Weighted Anderson clusters for a spin-(½, ½, ½, ½, 1) Heisenberg strip with five sites, two squares and four hexagons per cell

Each cell n ∈ ℤ has spins aₙ, bₙ, cₙ, dₙ and fₙ of lengths ½, ½, ½, ½ and 1 (ħ = 1), and

H = Σₙ [aₙ·bₙ + cₙ·dₙ − 1.5 aₙ·dₙ + bₙ·cₙ + bₙ·fₙ + fₙ·cₙ₊₁ + cₙ·aₙ₊₁ + dₙ·bₙ₊₁].

Bound the ground-state energy per cell, e, by sharing each coupling among its copies in a finite cluster, equally and then optimally.

Gaps come from the printed, rounded bounds.

If the translates of K add up to H, then e is at least K's lowest level. All bounds are verified and rounded outwards. On the consecutive sites c₁, d₁, f₁, a₂, b₂, c₂, d₂, f₂ (written c₁…f₂), equal shares give

K = a₂·b₂ + (1/2) (c₁·d₁ + c₂·d₂) − (3/2) a₂·d₂ + b₂·c₂ + b₂·f₂ + f₁·c₂ + c₁·a₂ + d₁·b₂.

The lowest sectors of K begin at −3.474 for total spin 0 (19 multiplets), −3.6004 for 1 (43), −3.559 for 2 (40) and −2.606 for 3 (22). So e ≥ −3.601.

The lowest multiplet has ⟨c₁·d₁⟩ = −0.35 and ⟨c₂·d₂⟩ = −0.01. To first order, moving part of a positive coupling to a copy with a higher mean raises the level. Optimizing and rounding gives

K = a₂·b₂ + 0.25 c₁·d₁ + 0.75 c₂·d₂ − 1.5 a₂·d₂ + b₂·c₂ + b₂·f₂ + f₁·c₂ + c₁·a₂ + d₁·b₂.

The lowest sectors of K begin at −3.508 for total spin 0, −3.5544 for 1, −3.526 for 2 and −2.687 for 3. So e ≥ −3.555.

Matrix-product states of bond dimension χ give e ≤ −2.503 (χ = 2), −3.029 (χ = 4), −3.109 (χ = 8), −3.119 (χ = 16) and −3.121 (χ = 32 to 48). For 11 of the 21 clusters tried, picked by their results, the table has the lower bound with equal shares, that level's total spin, and the bound with optimized shares. A gap is the distance to −3.121 as a fraction of |e| ≈ 3.121.

cluster | spins | states | equal shares | total spin | gap | optimized | gap | time
a₁…c₂ | 8 | 384 | −4.041 | ½ | 29% | −3.988 | 28% | 0.06 s
b₁…d₂ | 8 | 384 | −4.041 | ½ | 29% | −3.988 | 28% | 0.06 s
c₁…f₂ | 8 | 576 | −3.601 | 1 | 15% | −3.555 | 14% | 0.04 s
d₁…a₃ | 8 | 576 | −3.279 | 2 | 5.1% | −3.279 | 5.1% | 0.02 s
f₁…b₃ | 8 | 576 | −3.601 | 1 | 15% | −3.555 | 14% | 0.04 s
c₁…a₃ | 9 | 1152 | −3.440 | 3/2 | 10% | −3.278 | 5.0% | 0.08 s
b₁…a₃ | 10 | 2304 | −3.543 | 1 | 14% | −3.268 | 4.7% | 0.2 s
a₁…a₃ | 11 | 4608 | −3.397 | 5/2 | 8.8% | −3.249 | 4.1% | 0.4 s
a₁…b₃ | 12 | 9216 | −3.496 | 2 | 12% | −3.246 | 4.0% | 1 s
a₁…c₃ | 13 | 18432 | −3.538 | 3/2 | 13% | −3.236 | 3.7% | 2 s
b₁…d₃ | 13 | 18432 | −3.538 | 3/2 | 13% | −3.236 | 3.7% | 2 s

So −3.236 ≤ e ≤ −3.121. The lower bound comes from the row a₁…c₃, by a separate certificate that is not printed.

On b₁…d₃, the rounded shares below, listed from left to right, prove e ≥ −3.23701. This cluster's −3.236 in the table above uses the shares before rounding. At the optimum, some state of the lowest level gives all copies of a term one mean. The means are uncertified.

term | copies' means at equal shares | new shares | common mean at the optimum | trial state
aₙ·bₙ | −0.29, −0.42 | 0.99, 0.01 | −0.304 | −0.305
cₙ·dₙ | −0.42, −0.19, −0.21 | −0.03, 0.86, 0.17 | −0.297 | −0.305
aₙ·dₙ | 0.16, 0.20 | −1.09, −0.41 | 0.194 | 0.193
bₙ·cₙ | −0.11, −0.05, −0.02 | 0.06, 0.78, 0.16 | −0.049 | 0.0001
bₙ·fₙ | −0.97, −0.73 | 0.05, 0.95 | −0.769 | −0.786
fₙ·cₙ₊₁ | −0.85, −0.94 | 0.85, 0.15 | −0.769 | −0.786
cₙ·aₙ₊₁ | −0.51, −0.27 | 0.09, 0.91 | −0.384 | −0.325
dₙ·bₙ₊₁ | −0.38, −0.51 | 0.87, 0.13 | −0.373 | −0.325

With coupling J on aₙ·bₙ, cₙ·dₙ, bₙ·cₙ, bₙ·fₙ, fₙ·cₙ₊₁, cₙ·aₙ₊₁ and dₙ·bₙ₊₁, the cluster c₁…f₂ has these rounded best shares. The upper bounds use χ ≤ 16.

J | equal-share bound | shares of cₙ·dₙ | e ≥ | e ≤
0.25 | −1.166 | 0, 0.25 | −1.145 | −1.034
0.5 | −1.969 | 0.1, 0.4 | −1.934 | −1.718
1.5 | −5.258 | 0.5, 1 | −5.214 | −4.542
2 | −6.932 | 0.5, 1.5 | −6.887 | −5.975